Quantum bond vibrations in a C₁₈H₁₂ skeleton with one five-membered ring, two six-membered rings and one seven-membered ring

In a Su–Schrieffer–Heeger model without Coulomb terms, 18 π electrons in all, each of spin ½, move on 18 carbon atoms, bonded along 1–2–3–4–5–6–7–8–9–1, 2–7, 5–13–12–11–10–6, 11–18–17–16–15–14–12. The one-electron matrix h has −t on each of the 21 bonds, and each t is the coordinate of its own untruncated oscillator, with the potential (t − 1)²/κ and the quantum ω. In units of an unstrained bond's hopping, κ = 1 and ω = 0.2. Enclose the ground energy E, counted from the free oscillators' zero-point energy.

Bounds are rounded outwards (lower ones down, upper ones up), and both terms of a bond's energy are rounded so as to lower it. The tables' gaps come from the printed numbers.

At t = 1, det(x + h) = x¹⁸ − 21x¹⁶ + 180x¹⁴ − 2x¹³ − 819x¹² + 26x¹¹ + 2151x¹⁰ − 124x⁹ − 3311x⁸ + 276x⁷ + 2886x⁶ − 298x⁵ − 1296x⁴ + 146x³ + 245x² − 26x − 12. The occupied Hückel levels are −2.490, −2.175, −1.756, −1.507, −1.367, −1.217, −0.918, −0.512, −0.389, which before rounding give −24.663. A Lewis structure that doubles 1–9, 2–3, 4–5, 6–10, 7–8, 11–18, 12–13, 14–15, 16–17, at t = 2, gives E ≤ −9·3 = −27.

At any geometry the electrons' energy is at least −tr|X|, with X = h − μ, and tr|X| ≤ tr(A + XA⁻¹X)/2 for every matrix A > 0. That is quadratic in the t's, so H lies above a set of softened harmonic oscillators. For μ = 0 and a diagonal A, each atom adds −A/2. A bond gains −ct², with c the mean of 1/A on its two atoms, and its ground energy is −c/(1 − κc) + (ω/2)(√(1 − κc) − 1).
A = 2.5, as in McClelland's bound, gives E ≥ −18·1.25 − 21(0.6667 + 0.0226) = −36.9753. Better, take A = 2.4 on the twelve atoms with two bonds and 2.8 on the six atoms with three bonds:
seven bonds of type 2–2: c = 5/12, 1 − κc = 7/12, energy −0.7143 − 0.0237
ten bonds of type 2–3: c = 65/168, 1 − κc = 103/168, energy −0.6311 − 0.0217
four bonds of type 3–3: c = 5/14, 1 − κc = 9/14, energy −0.5556 − 0.0199
So E ≥ −(12·2.4 + 6·2.8)/2 − 7·0.738 − 10·0.6528 − 4·0.5755 = −36.796.

From above, relaxing the bonds to t = 1 + κp, with p the bond order, moves the levels to −3.87, −3.43, −2.83, −2.46, −2.22, −1.89, −1.48, −0.84, −0.71, at an elastic cost of 7.426. From the unrounded levels, that determinant gives E ≤ −32.059, and mixing in states with one phonon and one electron–hole pair gives E ≤ −32.228 (40 ms). The unrounded levels' HOMO–LUMO gap goes from 0.589 to 1.061. The tables give upper minus lower bound relative to the upper bound's gain over Hückel, here 7.565. The choice A = |X|, with μ at the Fermi level, makes the inequality exact at one geometry. At the relaxed one its diagonal is 2.01, 2.38, 2.15, 2.11, 2.45, 2.43, 2.35, 2.02, 2.14, 2.05, 2.44, 2.45, 2.04, 2.03, 2.18, 2.06, 2.18, 2.03. The first two rows are worked above, and the last bound is a separate certificate with a full matrix A.
A | E ≥ | gap
a number | −36.9753 | 63%
by number of bonds | −36.796 | 60%
|X| with every t ≈ 1.59 | no bound: the oscillators are unstable | undefined
|X| at the relaxed geometry | no bound: the oscillators are unstable | undefined
optimized (30 ms) | −32.900 | 8.9%

The optimized A leaves frequencies of 0.40 to 0.80 times ω. Against the determinant it loses 0.841, 7.3% of that in the potential's minimum and 92.7% in zero-point energy, while the phonon admixture gains 0.169. Uncertified:
bonds | Hückel p | relaxed t | mean t in the lower bound
1–2 | 0.58 | 1.60 | 1.56
1–9 | 0.66 | 1.66 | 1.65
2–3 | 0.52 | 1.45 | 1.48
2–7 | 0.51 | 1.52 | 1.50
3–4 | 0.76 | 1.82 | 1.77
4–5 | 0.51 | 1.44 | 1.46
5–6 | 0.48 | 1.48 | 1.48
5–13 | 0.62 | 1.67 | 1.62
6–7 | 0.47 | 1.43 | 1.44
6–10 | 0.64 | 1.67 | 1.63
7–8 | 0.59 | 1.61 | 1.58
8–9 | 0.65 | 1.65 | 1.63
10–11 | 0.59 | 1.59 | 1.59
11–12 | 0.46 | 1.46 | 1.45
11–18 | 0.55 | 1.54 | 1.51
12–13 | 0.60 | 1.58 | 1.59
12–14 | 0.55 | 1.55 | 1.51
14–15 | 0.68 | 1.68 | 1.68
15–16 | 0.63 | 1.63 | 1.60
16–17 | 0.63 | 1.62 | 1.60
17–18 | 0.67 | 1.69 | 1.68

one change | range of relaxed t | E ≥, relaxed A | E ≥, optimized A | E ≤ | gap
ω = 0.03 | as above | unstable | −32.197 | −32.087 | 1.5%
ω = 0.3 | as above | unstable | −33.279 | −32.300 | 13%
ω = 0.5 | as above | unstable | −33.993 | −32.429 | 20%
ω = 1 | as above | unstable | −35.614 | −32.685 | 37%
κ = 0.1 | 1.05 to 1.08 | −25.511 | −25.509 | −25.425 | 11%
κ = 0.2 | 1.09 to 1.15 | −26.353 | −26.347 | −26.186 | 11%
κ = 0.3 | 1.14 to 1.23 | −27.190 | −27.179 | −26.945 | 10%
κ = 1.2 | 1.50 to 2.00 | unstable | −34.520 | −33.733 | 8.7%
κ = 1.5 | 1.59 to 2.28 | unstable | −36.955 | −35.993 | 8.5%